An electron in a layer with an electric field: Temple and Lehmann bounds

In effective atomic units, H = −½ d²/dz² + 0.02z acts in the 1D continuum region 0 < z < 6, with ψ = 0 on both walls. The electric force is 0.02, towards the left wall. Enclose E, the second level.

Bounds, including intermediate ones, are rounded outwards (lower ones down, upper ones up). Gaps and percentages come from the printed numbers.

If E < ρ ≤ E₃, the third level, then (H − E)(H − ρ) ≥ 0. That gives Temple's E ≥ ⟨H⟩ − variance/(ρ − ⟨H⟩) whenever ⟨H⟩ < ρ. Since 0.02z ≥ 0, and the third level without it is at least 1.233, E₃ ≥ 1.233. Rounding down, take ρ = 1.23.

Put z = 6x and write ψ = f(x). On 0 < x < 1,
  Hf = [−25f″ + 216x f]/1800.
The measure is dx, and f needs f(0) = 0 and f(1) = 0. The first four basis functions are
  f₁ = x − x²,  Hf₁ = 1/36 + (3/25)x² − (3/25)x³
  f₂ = x² − x³,  Hf₂ = −1/36 + (1/12)x + (3/25)x³ − (3/25)x⁴
  f₃ = x³ − x⁴,  Hf₃ = −(1/12)x + (1/6)x² + (3/25)x⁴ − (3/25)x⁵
  f₄ = x⁴ − x⁵,  Hf₄ = −(1/6)x² + (5/18)x³ + (3/25)x⁵ − (3/25)x⁶
i, j | ⟨fᵢ, fⱼ⟩ | ⟨fᵢ, Hfⱼ⟩ | ⟨Hfᵢ, Hfⱼ⟩
1, 1 | 1/30 | 179/27000 | 41513/28350000
1, 2 | 1/60 | 1307/378000 | 9757/11340000
2, 2 | 1/105 | 97/37800 | 6589/5670000
1, 3 | 1/105 | 53/25200 | 8173/11340000
2, 3 | 1/168 | 47/25200 | 30659/28350000
3, 3 | 1/252 | 4/2625 | 15503/12993750
1, 4 | 1/168 | 53/37800 | 35843/56700000
2, 4 | 1/252 | 263/189000 | 635519/623700000
3, 4 | 1/360 | 1711/1386000 | 191777/155925000
4, 4 | 1/495 | 3317/3118500 | 546629/405405000

The 2×2 secular equation 1890000ε² − 1591800ε + 240857 = 0 has roots 0.19774 and 0.64449 (rounded up), so E ≤ 0.64449. Lehmann's vector, which maximizes the Temple bound, is near
  f = f₁ − 2f₂ = x − 3x² + 2x³,
  Hf = 1/12 − (1/6)x + (3/25)x² − (9/25)x³ + (6/25)x⁴,
with ⟨H⟩ = 193/300 ≈ 0.6433 and variance 0.1470. Subtracting 0.1470/0.5867 ≈ 0.2506 gives E ≥ 0.392.
The 3×3 secular equation ε³ − 2.31889ε² + 1.36812ε − 0.186614 ≈ 0 has roots 0.19603, 0.64352 and 1.4794 (rounded up), so E ≤ 0.64352. Lehmann's vector is near
  f = 4f₁ − 9f₂ + f₃ = 4x − 13x² + 10x³ − x⁴,
  Hf = 13/36 − (5/6)x + (97/150)x² − (39/25)x³ + (6/5)x⁴ − (3/25)x⁵,
with ⟨H⟩ = 2351/3675 ≈ 0.640 and variance 0.1449. Subtracting 0.1449/0.59 ≈ 0.246 gives E ≥ 0.394.
The 4×4 secular equation ε⁴ − 5.128889ε³ + 7.807044ε² − 3.902790ε + 0.5020939 ≈ 0 has roots 0.19595, 0.60915, 1.4785 and 2.8454 (rounded up), so E ≤ 0.60915. Lehmann's vector is near
  f = 3f₁ + 4f₂ − 31f₃ + 21f₄ = 3x + x² − 35x³ + 52x⁴ − 21x⁵,
  Hf = −1/36 + (35/12)x − (623/75)x² + (893/150)x³ − (21/5)x⁴ + (156/25)x⁵ − (63/25)x⁶,
with ⟨H⟩ = 138403/226950 ≈ 0.609839 and variance 0.002191. Subtracting 0.002191/0.6202 ≈ 0.003533 gives E ≥ 0.60630.

More polynomials close the gap, which is given relative to Δ = E₃ − E ≈ 0.685:
functions | Ritz upper | Temple with Ritz's vector | Lehmann lower | gap/Δ | seconds
2 | 0.65 | 0.39 | 0.39 | 0.38 | 0.003
3 | 0.65 | 0.39 | 0.39 | 0.38 | 0.005
4 | 0.6092 | 0.6006 | 0.6065 | 0.0039 | 0.005
5 | 0.6090 | 0.6022 | 0.6066 | 0.0035 | 0.006
7 | 0.608650 | 0.608614 | 0.608637 | 1.9e-5 | 0.009
9 | 0.608648947 | 0.608648902 | 0.608648932 | 2.2e-8 | 0.02

The lower bound that each floor gives, with four functions (the last is min Hψ/ψ for a polynomial with two nodes):
floor | ρ | Lehmann
potential's minimum | 1.233 | 0.60652
local energy | 1.293 | 0.60685
At ρ = 1.23, raising the lower bound from 0.6065 to 0.608648932 closes 80% of the 4-function gap.

Local-energy bounds on the same level with ∂ψ/∂z = −σψ at z = 6:
σ | lower | upper
0 | 0.37234 | 0.37235
0.2 | 0.40640 | 0.40641
2 | 0.53680 | 0.53681
∞ (ψ = 0) | 0.60864 | 0.60865